Lower bounds from smaller clusters, for a biexciton with hole mass 1 and electron masses 10 and 1 in a plane

Four point charges move in a continuous plane, with H = Σ pᵢ²/2mᵢ + Σᵢ<ⱼ qᵢqⱼ/rᵢⱼ and ħ = 1. Particles 1 to 4 have charges −1, +1, +1, −1 and masses 10, 1, 1, 1. E is the bottom of the spectrum, at zero total momentum, with identical particles symmetric in space. Labels such as 12 name groups of particles. Bound E by splitting H.

Bounds are rounded outwards (lower ones down, upper ones up). Gaps, and percentages of them, come from the printed numbers.

If H is split into pieces, E is at least the sum of their ground energies. An attraction −g/r with kinetic energy νk²/2, where the momentum k is conjugate to the separation, has the ground energy −2g²/ν. An isolated pair has ν = 1/mᵢ + 1/mⱼ:
attracting pairs | g | ν | energy alone
12, 13 | 1 | 1.1 | −20/11
24, 34 | 1 | 2 | −1

Drop the repulsions (14, 23) and divide each particle's kinetic energy equally among its attractions. Rounded down, the pairs get ν₁₂ = ν₁₃ = 0.55; ν₂₄ = ν₃₄ = 1, so E ≥ −2[2 × 1/0.55 + 2 × 1/1] ≥ −11.273. Better, particle 1 gives 0.5 to 12 and 0.5 to 13; 2 gives 0.72 to 12 and 0.28 to 24; 3 gives 0.72 to 13 and 0.28 to 34; 4 gives 0.5 to 24 and 0.5 to 34. Then ν₁₂ = ν₁₃ = 0.77; ν₂₄ = ν₃₄ = 0.78, and E ≥ −2[2 × 1/0.77 + 2 × 1/0.78] ≥ −10.324.

At zero total momentum p₁ can be eliminated, and any combination Σcₙpₙ with cⱼ − cᵢ = 1 (and c₁ = 0) is conjugate to the separation of i and j. A semidefinite program picks
k₁₂ = p₂ + 0.111p₃ + 0.306p₄, ν₁₂ = 0.898
k₁₃ = 0.111p₂ + p₃ + 0.306p₄, ν₁₃ = 0.898
k₂₄ = −0.381p₂ + 0.107p₃ + 0.619p₄, ν₂₄ = 1.213
k₃₄ = 0.107p₂ − 0.381p₃ + 0.619p₄, ν₃₄ = 1.213
To three decimals, Σνk² is 1.099p₂² + 1.099p₃² + 1.098p₄² + 0.201p₂·p₃ + 0.199p₂·p₄ + 0.199p₃·p₄, and twice the kinetic energy is 1.1p₂² + 1.1p₃² + 1.1p₄² + 0.2p₂·p₃ + 0.2p₂·p₄ + 0.2p₃·p₄. Unrounded, the latter minus the former is positive semidefinite. So E ≥ −2[2 × 1/0.898 + 2 × 1/1.213] ≥ −7.752.

A triple can also keep part of a repulsion. Each takes a positive part of the kinetic form, which fixes its three ν (rounded here, with their shares of the isolated values; the rest of each is spent in triples that lack that pair). Its energy is at least inf (hφ)/φ for its Hamiltonian h and any φ > 0 (Barta). Here log φ is a polynomial of 255 terms in compactified distances, and Bernstein expansions verify the infimum. With optimized shares:
123: potential −0.63/r₁₂ − 0.63/r₁₃ + 0.76/r₂₃, with ν₁₂ = 0.5876 (53%), ν₁₃ = 0.5876 (53%), ν₂₃ = 0.6371 (32%). Its pair 12 alone would have −1.351, and the triple is above −1.3872.
124 (and likewise 134): potential −0.37/r₁₂ − 0.73/r₂₄ + 0.5/r₁₄, with ν₁₂ = 0.4736 (43%), ν₂₄ = 1.1994 (60%), ν₁₄ = 0.2489 (23%). Its pair 24 alone would have −0.8886, and the triple is above −0.9435.
234: potential −0.27/r₂₄ − 0.27/r₃₄ + 0.24/r₂₃, with ν₂₄ = 0.4785 (24%), ν₃₄ = 0.4785 (24%), ν₂₃ = 0.0572 (2.9%). Its pair 24 alone would have −0.3047, and the triple is above −0.4070.
So E ≥ −1.3872 − 2 × 0.9435 − 0.4070 ≥ −3.682.

From above, 200 correlated Gaussians give E ≤ −3.124, in ball arithmetic. Relative to that energy:
pieces | E ≥ | gap | seconds
pairs, equal shares | −11.273 | 261% | –
pairs, tuned shares | −10.324 | 230% | –
pairs, mixed momenta | −7.752 | 148% | 0.02
triples | −3.682 | 18% | 140
Thus −3.682 ≤ E ≤ −3.124, from the row for triples. Triples close 88% of the gap that pairs leave.

The rest is uncertified. The triples' own trial energies add up to −3.625, so up to about 10% of their gap comes from bounding them, and the rest from the splitting. With the repulsions dropped, the best triples would give about −7.39. In the Gaussian state the repulsion is 1.20 (14) and 1.28 (23), or 54% of the pairs' gap of 4.628. Each triple's mean in that state exceeds its bound. The last column is the loss, relative to |E|, of the best splitting without that triple and its copies.
triple | mean | excess, over all copies | loss without it
123 | −1.2208 | 0.1664 | 19%
124 (×2) | −0.8096 | 0.2678 | 54%
234 | −0.2846 | 0.1224 | 6.6%

The relaxations' optimal ⟨1/r⟩, beside the Gaussian state's:
pairs | coupling | pairs' optimum | triples' optimum | Gaussians
12, 13 | −1 | 4.45 | 2.7 | 2.70
14 | +1 | dropped | 1.1 | 1.20
23 | +1 | dropped | 0.92 | 1.28
24, 34 | −1 | 3.30 | 1.9 | 1.66